Using the spin of an open shell in a 2-RDM bound: 6 electrons in 6 orbitals of dicarbon monoxide

Dicarbon monoxide (C₂O, SMILES [C]=C=O, with its heavy atoms numbered from the left). It lies along z. Bond lengths in Å: C1–C2 1.32; C2–O 1.16. We keep 6 electrons in 6 localized ROHF/def2-SVP orbitals of the triplet, and freeze the other 14. Filled in the mean field: 1 = σ(C2–O), 2 = πx(C2–O). Half filled: 3 = px(C1) + px(C2) − px(O), 4 = py(C1) + py(C2) − py(O). Empty: 5 = πx*(C1–C2–O), 6 = σ*(C2–O).

H = Σ h_pq E_pq + ½ Σ (pq|rs)(E_pq E_rs − δ_qr E_ps), where E_pq = a_p†a_q + b_p†b_q, and a and b annihilate up and down electrons. Our bounds are for this finite model, defined by these rounded integrals, with h_pq = h_qp, (pq|rs) = (qp|rs) = (rs|pq) and all others zero. All energies are in millihartree.
h11 = −4290, h22 = −3154, h33 = −2167, h44 = −2199, h55 = −2230, h66 = −2469, h16 = 243, h23 = 167, h25 = −52, h35 = 430
(11|11) = 927, (11|22) = 665, (11|33) = 356, (11|44) = 356, (11|55) = 486, (11|66) = 790, (22|22) = 620, (22|33) = 338, (22|44) = 324, (22|55) = 436, (22|66) = 610, (33|33) = 453, (33|44) = 417, (33|55) = 434, (33|66) = 364, (44|44) = 453, (44|55) = 407, (44|66) = 364, (55|55) = 492, (55|66) = 488, (66|66) = 735
(12|12) = 88, (13|13) = 8, (14|14) = 8, (15|15) = 22, (16|16) = 171, (23|23) = 67, (24|24) = 6, (25|25) = 90, (26|26) = 38, (34|34) = 18, (35|35) = 120, (36|36) = 11, (45|45) = 10, (46|46) = 11, (56|56) = 39
(11|16) = −101, (11|23) = −80, (11|25) = 22, (11|35) = −142, (22|16) = −93, (22|23) = −94, (22|25) = 60, (22|35) = −128, (33|16) = 14, (33|23) = 38, (33|25) = −18, (33|35) = 49, (44|16) = 14, (44|23) = 33, (44|25) = −18, (44|35) = 39, (55|16) = 28, (55|23) = 22, (55|25) = −40, (55|35) = −27, (66|16) = −70, (66|23) = −58, (66|25) = 9, (66|35) = −133
(12|13) = −16, (12|15) = −4, (12|26) = −13, (12|36) = 26, (12|56) = −48, (13|15) = −10, (13|26) = 16, (13|36) = −3, (13|56) = 2, (14|46) = −3, (15|26) = −26, (15|36) = −3, (15|56) = 15, (16|23) = 73, (16|25) = −94, (16|35) = 14, (23|25) = −67, (23|35) = 35, (24|34) = 3, (24|45) = 1, (25|35) = 4, (26|36) = −3, (26|56) = −6, (34|45) = 5, (36|56) = −18

How cheaply can we narrow the window on the energy E of the lowest triplet, and how much comes from its spin alone? The variational 2-RDM (two-electron reduced density matrix) lower bound, or bootstrap, is a semidefinite program. Its unknowns are the one- and two-body moments (expectation values), and it minimizes ⟨H⟩ under conditions that the true state meets. The moments that it finds, the minimizer, need not be those of any state. They can be taken real, and averaged over spin rotations and the changes of orbitals' signs that leave H unchanged. For an open shell, averaging over rotations makes the program smaller but the bound weaker. We start with the sum rules ⟨N⟩ = 6, ⟨E_pq N⟩ = 6⟨E_pq⟩ and ⟨S²⟩ = 2, and with ⟨O†O⟩ ≥ 0 for every O that removes two electrons (the P condition), adds two (Q) or moves one (G). Our plan from the start is to take the state with Sz = S in place of the average over rotations. In the first step we compare that with some cheap conditions, and then we set a target for the gap. At each later step we try further conditions, going on to larger ones, up to a limit, if none gains much. We shortlist them by their results, and from that list keep the cheapest that meets the target, or else the cheapest that gains at least two thirds as much as the best.

For orbital 1, say, α1 = a1†a1, β1 = b1†b1, α1′ = 1 − α1, n1 = E11, m1 = 2 − n1, q1 = n1 − 1, S1 is its spin, and s1 and d1 project on single and double occupation. A configuration lists the number of electrons in each orbital. The upper bound comes from a trial state, here the lowest triplet eigenvector, at −12203.257. Its main configurations, with their weights rounded down, are 221100 97.0%, 211110 0.59%, 201120 0.54%, 212100 0.46%, 111111 0.41%, 202110 0.40%. Numbers are computed in floating point unless they are called proved. Proved bounds are rounded outwards. Unproved energies and gains can be off by 1 in their last digit, as we round them so that they add up. Working uses the printed numbers, an expectation value given without working uses the unrounded moments, and a 0 may be a small number rounded.

Step 1. P, Q and G give −12210.833, which leaves a gap of 7.576. We show a few of the moments, rounded, in units of 10⁻⁴. We mostly pick ones that differ a lot from the trial state's, or that a test below depends on.
moment | meaning | trial state | minimizer
d5 | πx*(C1–C2–O) doubly occupied | 57 | 149
s4 | orbital 4 singly occupied | 10000 | 9917
S2·S4 | spin correlation of πx(C2–O) and orbital 4 | 32 | 104
S3·S5 | spin correlation of orbital 3 and πx*(C1–C2–O) | −48 | −112
S4·S5 | spin correlation of orbital 4 and πx*(C1–C2–O) | 9 | 58
E52 | an electron from πx(C2–O) to πx*(C1–C2–O) | −399 | −353
E53 | an electron from orbital 3 to πx*(C1–C2–O) | 84 | −38
Against the trial state, the minimizer changes the terms of H that move no electrons by +12.46. Among the others, it saves most on moving an electron from πx(C2–O) to πx*(C1–C2–O) (−3.69), then an electron from orbital 3 to πx*(C1–C2–O) (−3.31), then two electrons from σ(C2–O) and πx(C2–O) to πx*(C1–C2–O) and σ*(C2–O) (−3.17).

In this step we search separately for inequalities that involve the total spin, and reserve up to two numbered tests for them, even if other kinds of test promise more. To find the other numbered tests, we scan thousands of simple inequalities at the minimizer, and pick a few that it breaks, favouring short ones with a large estimated gain. For contrast, we sometimes add one that it meets.

(1) While orbital 4 holds one electron, the other orbitals have spin ½ or 3/2, to make 1 in all. Then S4·S = ½(S² + S4² − (S − S4)²) is 1 or −½. So S4·S ≤ s4.
⟨S4·S⟩ = ⟨¾ s4 + S1·S4 + S2·S4 + S3·S4 + S4·S5 + S4·S6⟩ = ¾(9917) + 31 + 104 + 2442 + 58 + 31 ≈ 10104
⟨s4 − S4·S⟩ = 9917 − 10104 = −187, which is impossible. The trial state gives 0.4.

(2) Let T = S4 + S6, the spin of orbital 4 and σ*(C2–O), and R = S − T. They must couple to spin 1, so T·S = ½(S² + T² − R²) is 0 if T² = 0, and otherwise has these ranges: T² = ¾, −½ to 1; T² = 2, −1 to 2. So 2 + 4 T² − 5 T·S ≥ 0.
⟨T²⟩ = ⟨¾ s4 + ¾ s6 + 2 S4·S6⟩ = ¾(9917) + ¾(60) + 2(31) ≈ 7545
⟨T·R⟩ = ⟨S1·S4 + S2·S4 + S3·S4 + S4·S5 + S1·S6 + S2·S6 + S3·S6 + S5·S6⟩ = 31 + 104 + 2442 + 58 + (−45) + 28 + 19 + (−21) = 2616
With T·S = T² + T·R, ⟨2 + 4 T² − 5 T·S⟩ = ⟨2 − T² − 5 T·R⟩ = 20000 − 7545 − 5(2616) = −625, which is impossible. The trial state gives 163.

(3) An odd number of electrons in orbital 3 leaves a net spin. With Y = q3 and T = S3 + 2 S5, Y + 2Tz is odd, so its square is at least 1, and averaging over rotations gives 3Y² + 4T² ≥ 3.
⟨Y²⟩ = ⟨1 − s3⟩ = 10000 − 9786 = 214
⟨T²⟩ = ⟨¾ s3 + 3 s5 + 4 S3·S5⟩ = ¾(9786) + 3(35) + 4(−112) = 6996.5
⟨3Y² + 4T² − 3⟩ = 3(214) + 4(6996.5) − 30000 = −1372, which is impossible. The trial state gives 1004.

Erdahl's T1 condition is ⟨O†O + OO†⟩ ≥ 0 for any sum O of products of three annihilators. The three-body terms cancel. T2 is like T1, but for products of a creator followed by two annihilators. Braces limit O to some orbitals. Three sets in braces give the orbitals for each of O's three factors. Doublet or quartet limits O to that spin. We can ask that a few orbitals have a positive reduced density matrix, with only the electron numbers and spins that the other orbitals can complete. Its higher moments are new unknowns, shared with any other condition on those orbitals.
A condition's cost is its number of Lagrange multipliers: one for an equation or inequality, and r(r + 1)/2 for each spin block with r rows, which makes 2034 for P, Q and G. Its least eigenvalue is that of its matrix at the current minimizer, in the moments' units, with a row for each distinct product of operators. Its gain is the rise in the bound when we add it and solve again. A density matrix has a row for each allowed state. Higher moments are chosen to make the least eigenvalue as large as possible, even where kept conditions share them.
Instead of averaging over rotations, we can take the member |ψ⟩ of the multiplet with Sz = S. Its up and down moments are then separate unknowns, the sum rules say that N↑ − 4, N↓ − 2 and S₊ = Σ a_p†b_p annihilate it, and each block has one change in Sz instead of one spin.
To search for good orbitals for a type of condition, we estimate the gains of many choices, solve with up to three of the most promising, and list the best. Other candidates may just take the orbitals of a numbered test. In all we solve with 13 conditions, and list 8.
condition | cost | least eigenvalue | gain
(1) for every choice of orbitals | 6 | – | 1.625
density matrix of {3,5} | 15 | −15 | 0.749
(2) for every choice of orbitals | 15 | – | 0.985
(3) for every choice of orbitals | 30 | – | 0.531
T1 on {1,2,3,5,6} | 875 | −86 | 5.160
doublet T2 on {2,3,5}†{2,3,5}{3,4,5} | 903 | −115 | 2.180
doublet T1 on {2,4,5}{2,5,6}{1,2,3,5} | 903 | −89 | 3.861
P, Q and G for Sz = S | 5772 | – | 6.479
Taking Sz = S gains most in this table, but we put a low cap on the others' cost. Adding all of T1 instead would gain 6.654 at a cost of 2695. As planned, we take Sz = S from now on, and the gap falls to 1.097. We set a target of 0.15.

Step 2. The unit is now 10⁻⁵.
moment | meaning | trial state | minimizer
d6 | σ*(C2–O) doubly occupied | 255 | 292
n5n6 | electrons in πx*(C1–C2–O) times electrons in σ*(C2–O) | 456 | 698
α2 − β2 | spin density of πx(C2–O) | 1285 | 1433
α3 − β3 | spin density of orbital 3 | 98259 | 98040
S2·S3 | spin correlation of πx(C2–O) and orbital 3 | 5 | −33

The negative eigenvalues of the whole T1 matrix, over spin orbitals, add up to −1604 in those units, with most weight on products of the orbitals 126 (14%), 256 (10%), 156 (7%) and 116 (7%). Those of T2 add up to −7222, led by 5†16 (6%), 2†16 (6%), 6†16 (5%) and 6†26 (5%).

(4) W = 3 S1·S6 − 5 S2·S6 vanishes unless σ*(C2–O) has an unpaired electron. If only orbital 1 has one too, W ≥ −9/4, and if only 2 has, W ≥ −5/4. If both have, W is −½ in the quartet and −3 or 4 in the doublets. So W ≥ −3 s6.
⟨3 s6 + 3 S1·S6 − 5 S2·S6⟩ = 3(593) + 3(−377) − 5(167) = −187, which is impossible. The trial state gives 64. Mixing in 187/251 ≈ 75% of the trial state would repair it, so alone it can close at most that much of the gap.

(5) X = α1′ + β3 + β5 − α6 takes integer values, so X(X − 1) ≥ 0.
⟨½X(X − 1)⟩ = ⟨α6 + α1′β3 + α1′β5 − α1′α6 + β3β5 − β3α6 − β5α6⟩ = 632 + 147 + 181 − 592 + 0 − 192 − 217 = −41, which is impossible. The trial state gives 37. So alone it can close at most 41/78 ≈ 53% of the gap.

(6) The spin of σ*(C2–O) can't pair fully with σ(C2–O) and πx*(C1–C2–O) at once. They have spin j ≤ 1, and its product with a spin ½ is at least −(j + 1)/2. So S6·(S1 + S5) ≥ −s6.
⟨s6 + S1·S6 + S5·S6⟩ = 593 + (−377) + (−206) = 10, so it holds. The trial state gives 83.

Spin-resolved P, Q and G count only the part of O|ψ⟩ whose spin equals its Sz = M ≥ 0. With O′ = [S₊, O] and O″ = [S₊, O′], its squared norm is ⟨O†O⟩ − ⟨O′†O′⟩/(2M + 2) + ⟨O″†O″⟩/(2(2M + 2)(2M + 3)). The Brillouin conditions are ⟨[H, E_pq]⟩ = 0, which holds in any eigenstate.
We solve with 16 conditions, and list 12.
condition | cost | least eigenvalue | gain
(4) alone | 1 | – | 0.038
(5) alone | 1 | – | 0.026
Brillouin conditions | 15 | – | 0.000
T2 on {2,4} | 116 | −0.51 | 0.000
(4) for every choice of orbitals | 120 | – | 0.038
density matrix of {1,2,6} | 205 | – | 0.380
density matrices of {1,2,6} and {1,5,6} | 410 | – | 0.422
T1 on {1,6}{1,2,5}{2,5,6} | 526 | −87 | 0.539
T2 on {1,3,5,6}†{6}{1,2} | 672 | −96 | 0.205
spin-resolved P | 906 | −27 | 0.017
spin-resolved Q | 906 | −27 | 0.014
spin-resolved G | 3960 | −92 | 0.178
Nothing comes from the Brillouin conditions, since P, Q and G are the same in any orbitals, so that no rotation of the minimizer can lower its energy. We keep the density matrix of {1,2,6}, and the gap falls to 0.717.

Step 3.
moment | meaning | trial state | minimizer
m1n6 | holes in σ(C2–O) times electrons in σ*(C2–O) | 1519 | 1618
n5n6 | electrons in πx*(C1–C2–O) times electrons in σ*(C2–O) | 456 | 613
α2 − β2 | spin density of πx(C2–O) | 1285 | 1363
α3 − β3 | spin density of orbital 3 | 98259 | 98125
E61² | a pair from σ(C2–O) to σ*(C2–O) | −9371 | −9757

The negative eigenvalues of T1 add up to −1004, led by 125 (11%), 156 (10%), 126 (9%) and 256 (8%). Those of T2 add up to −4588, led by 5†16 (4%), 6†25 (4%), 5†26 (4%) and 2†16 (4%).

(7) This tests the amplitude for moving two electrons from πx(C2–O) and πx*(C1–C2–O) to σ(C2–O) and σ*(C2–O) with the T1 operators u = a1b1a6, v = a1b2a5, w = b2a5a6 and x = a1b3a5, writing (u,v) for ⟨u†v + vu†⟩.
(u,u) = ⟨α1β1α6 + α1′β1′α6′⟩ = ⟨α6 + α1′β1′ − α1′α6 − β1′α6⟩ = 649 + 255 − 577 − 290 = 37
(v,v) = ⟨α1β2α5 + α1′β2′α5′⟩ = ⟨α5 + α1′β2′ − α1′α5 − β2′α5⟩ = 1589 + 325 − 124 − 1377 = 413
(w,w) = ⟨β2α5α6 + β2′α5′α6′⟩ = ⟨β2′ − β2′α5 − β2′α6 + α5α6⟩ = 2579 − 1377 − 343 + 132 = 991
(x,x) = ⟨α1β3α5 + α1′β3′α5′⟩ = ⟨α1′ − α1′β3 − α1′α5 + β3α5⟩ = 596 − 129 − 124 + 775 = 1118
(u,v) = ⟨a6†b1†b2a5⟩ = 131
(u,w) = ⟨−a5†b2†b1a1⟩ = 15
(u,x) = ⟨a5†b3†b1a6⟩ = −21
(v,w) = ⟨−a6†a1β2′ + a6†a1α5⟩ = −(−543) + (−105) = 438
(v,x) = ⟨−b3†b2α1′ + b3†b2α5⟩ = −(−14) + (−148) = −134
(w,x) = ⟨a6†b2†b3a1⟩ = 256
For O = 9u − 5v + 2w − x, (O,O) = 81(37) + 25(413) + 4(991) + 1118 − 90(131) + 36(15) − 18(−21) − 20(438) + 10(−134) − 4(256) = −3592, which is impossible. The trial state gives 1216. So alone it can close at most 3592/4808 ≈ 75% of the gap.

We solve with 14 conditions, and list 12.
condition | cost | least eigenvalue | gain
(7) alone | 1 | – | 0.046
(7) with any coefficients | 10 | −33 | 0.054
Brillouin conditions | 15 | – | 0.000
T2 on {1,4} | 116 | −0.71 | 0.000
T2 on {1,2}†{1}{5,6} | 176 | −4.2 | 0.002
density matrix of {1,3,5} | 205 | – | 0.026
T1 on {1,2}{1,6}{2,5,6} | 400 | −42 | 0.174
T1 on {1,6}{1,2,5}{2,5,6} | 526 | −42 | 0.208
density matrices of {1,3,5}, {1,5,6} and {2,3,5} | 615 | – | 0.098
spin-resolved P | 906 | −5.7 | 0.003
spin-resolved Q | 906 | −25 | 0.009
spin-resolved G | 3960 | −29 | 0.095
We keep T1 on {1,2}{1,6}{2,5,6}, and the gap falls to 0.543.

Step 4.
moment | meaning | trial state | minimizer
m1n5 | holes in σ(C2–O) times electrons in πx*(C1–C2–O) | 476 | 571
n5n6 | electrons in πx*(C1–C2–O) times electrons in σ*(C2–O) | 456 | 580
α3 − β3 | spin density of orbital 3 | 98259 | 98169
α5 − β5 | spin density of πx*(C1–C2–O) | 437 | 477
E61² | a pair from σ(C2–O) to σ*(C2–O) | −9371 | −9633
Against the trial state, the minimizer changes the terms of H that move no electrons by +1.34. Among the others, it saves most on moving a pair from σ(C2–O) to σ*(C2–O) (−0.45), then two electrons from σ(C2–O) and πx(C2–O) to πx*(C1–C2–O) and σ*(C2–O) (−0.42), then two electrons from πx(C2–O) to orbital 3 and πx*(C1–C2–O) (−0.27).

The negative eigenvalues of T1 add up to −668, led by 125 (11%), 156 (8%), 236 (7%) and 256 (7%). Those of T2 add up to −3032, led by 5†26 (4%), 5†16 (4%), 2†15 (4%) and 6†25 (3%).

(8) This tests the amplitude for moving two electrons from σ(C2–O) and πx*(C1–C2–O) to orbital 3 and σ*(C2–O) with the T1 operators u = a1b5a6, v = b1a5a6, w = a3a6b6 and x = b1a2a6.
(u,u) = ⟨α1β5α6 + α1′β5′α6′⟩ = ⟨α1′ − α1′β5 − α1′α6 + β5α6⟩ = 45
(v,v) = ⟨β1α5α6 + β1′α5′α6′⟩ = ⟨β1′ − β1′α5 − β1′α6 + α5α6⟩ = 170
(w,w) = ⟨α3α6β6 + α3′α6′β6′⟩ = ⟨1 − α3 − α6 − β6 + α3α6 + α3β6 + α6β6⟩ = 592
(x,x) = ⟨β1α2α6 + β1′α2′α6′⟩ = ⟨α6 + β1′α2′ − β1′α6 − α2′α6⟩ = 404
(u,v) = ⟨−a1†b5†b1a5⟩ = 79
(u,w) = ⟨−a3†b6†b5a1⟩ = −37
(u,x) = ⟨−a1†b5†b1a2⟩ = −24
(v,w) = ⟨a3†b6†b1a5⟩ = 142
(v,x) = ⟨−a5†a2β1′ + a5†a2α6⟩ = 10
(w,x) = ⟨a3†b6†b1a2⟩ = −116
For O = 10u − 6v + 2w + x, (O,O) = 100(45) + 36(170) + 4(592) + 404 − 120(79) + 40(−37) + 20(−24) − 24(142) − 12(10) + 4(−116) = −2040, which is impossible. The trial state gives 679.

We solve with 14 conditions, and list 10.
condition | cost | least eigenvalue | gain
(8) with any coefficients | 10 | −15 | 0.018
T2 on {2,4} | 116 | −0.98 | 0.000
density matrix of {1,5,6} | 205 | – | 0.046
T1 on {6}{1,3}{2,5,6} | 230 | −16 | 0.022
density matrices of {1,3,5}, {1,5,6} and {2,3,5} | 615 | – | 0.107
T1 on {1,6}{2,3,5}{2,3,5} | 642 | −53 | 0.257
T2 on {1,6}†{2,3,5}{2,3,5} | 642 | −42 | 0.057
spin-resolved Q | 906 | −4.6 | 0.005
spin-resolved P | 906 | −4.6 | 0.004
spin-resolved G | 3960 | −9.1 | 0.050
We keep T1 on {1,6}{2,3,5}{2,3,5}, and the gap falls to 0.286.

Step 5. The unit is now 10⁻⁴.
moment | meaning | trial state | minimizer
m2 | holes in πx(C2–O) | 365 | 371
n5 | electrons in πx*(C1–C2–O) | 261 | 265
α2 − β2 | spin density of πx(C2–O) | 128 | 130
α3 − β3 | spin density of orbital 3 | 9826 | 9823
E61² | a pair from σ(C2–O) to σ*(C2–O) | −937 | −953

The negative eigenvalues of T1 add up to −19, led by 126 (12%), 156 (11%), 166 (10%) and 235 (9%). Those of T2 add up to −88, led by 5†16 (8%), 2†16 (5%), 6†16 (5%) and 3†16 (4%).

T2′ extends T2 by letting each of its two squares add its own single annihilators, on any of the same orbitals, to O.
We solve with 22 conditions, and list 12. From a long list like this one we also drop some at random, but never the best of all.
condition | cost | least eigenvalue | gain
density matrix of {2,3,5} | 205 | – | 0.007
T2′ on {4,6} | 216 | −0.14 | 0.000
density matrices of {1,4,6}, {2,3,5} and {2,4,6} | 615 | – | 0.011
density matrices of {1,3,5}, {1,5,6} and {2,3,5} | 615 | – | 0.021
T1 on {6}{1,2,3,5}{2,3,5,6} | 692 | −0.75 | 0.026
density matrices of {1,4,6}, {2,3,5}, {2,4,6} and {4,5,6} | 820 | – | 0.011
spin-resolved P | 906 | −0.12 | 0.001
spin-resolved Q | 906 | −0.04 | 0.001
T2 on {1,6}†{1,6}{2,3,5} | 1488 | −0.68 | 0.023
T1 on {1,2,3,5,6} | 2660 | −2.5 | 0.105
spin-resolved G | 3960 | −0.34 | 0.007
T2 on {1,2,5,6}†{5,6}{1,2,6} | 4580 | −0.73 | 0.009
We keep T1 on {1,2,3,5,6}, and the gap falls to 0.181.

Step 6. The unit is now 10⁻⁵.
moment | meaning | trial state | minimizer
m1 | holes in σ(C2–O) | 1083 | 1104
n6 | electrons in σ*(C2–O) | 1136 | 1158
α2 − β2 | spin density of πx(C2–O) | 1285 | 1294
α3 − β3 | spin density of orbital 3 | 98259 | 98249
E61E52 | electrons from σ(C2–O) to σ*(C2–O) and from πx(C2–O) to πx*(C1–C2–O) | 11503 | 11684

The negative eigenvalues of T1 add up to −13, led by 124 (11%), 445 (11%), 455 (9%) and 144 (8%). Those of T2 add up to −180, led by 6†16 (7%), 1†16 (6%), 5†25 (5%) and 2†15 (4%).

We solve with 12 conditions, and list 10.
condition | cost | least eigenvalue | gain
T2 on {4,6} | 116 | −0.36 | 0.000
density matrix of {1,4,6} | 205 | – | 0.003
T1 on {6}{1,2,3,5}{2,3,5,6} | 692 | 0.16 | 0.000
spin-resolved P | 906 | −0.02 | 0.000
spin-resolved Q | 906 | −0.32 | 0.001
T1 on {1,2,3,4,5} | 2660 | −1.3 | 0.003
spin-resolved G | 3960 | −0.80 | 0.004
T2′ on {2,3,4,5}†{2,4,5}{3,4,5} | 8432 | −0.41 | 0.000
all of T1 | 8610 | −1.7 | 0.006
T2 on {1,2,3,5,6}†{2,5,6}{1,2,3,5,6} | 24720 | −10 | 0.082
The last addition has cut the gain of T1 on {6}{1,2,3,5}{2,3,5,6} from 0.026 to 0.000. We keep T2 on {1,2,3,5,6}†{2,5,6}{1,2,3,5,6}, and the gap falls to 0.099.

That meets the target. All three spin-resolved conditions, in place of our additions, would leave 0.913. Leaving out each addition in turn would lose 0.000, 0.000, 0.000, 0.023 and 0.082. So T1 on {1,2,3,5,6}, the costliest that the target can spare, could now be dropped, which would save 2660 and leave a gap of 0.122. For comparison, P, Q and G for Sz = S would leave 0.175 with all of T1 at a cost of 8610, or 0.004 with all of T2′ at a cost of 109632.

For the conditions that we kept, the Lagrange multipliers write H as a constant plus terms with nonnegative expectation values (a sum-of-squares certificate, too long to print). Rounding them and the trial state, checking in exact arithmetic and rounding the result outwards proves −12203.356 ≤ E ≤ −12203.256.
Evaluating the certificate in the trial state shows where the remaining gap is, rounded so as to add up: 0.001 in P, 0.011 in Q, 0.055 in G, 0.007 in T1 on {1,2,3,5,6} and 0.025 in T2 on {1,2,3,5,6}†{2,5,6}{1,2,3,5,6}. The other conditions have under 0.001 each.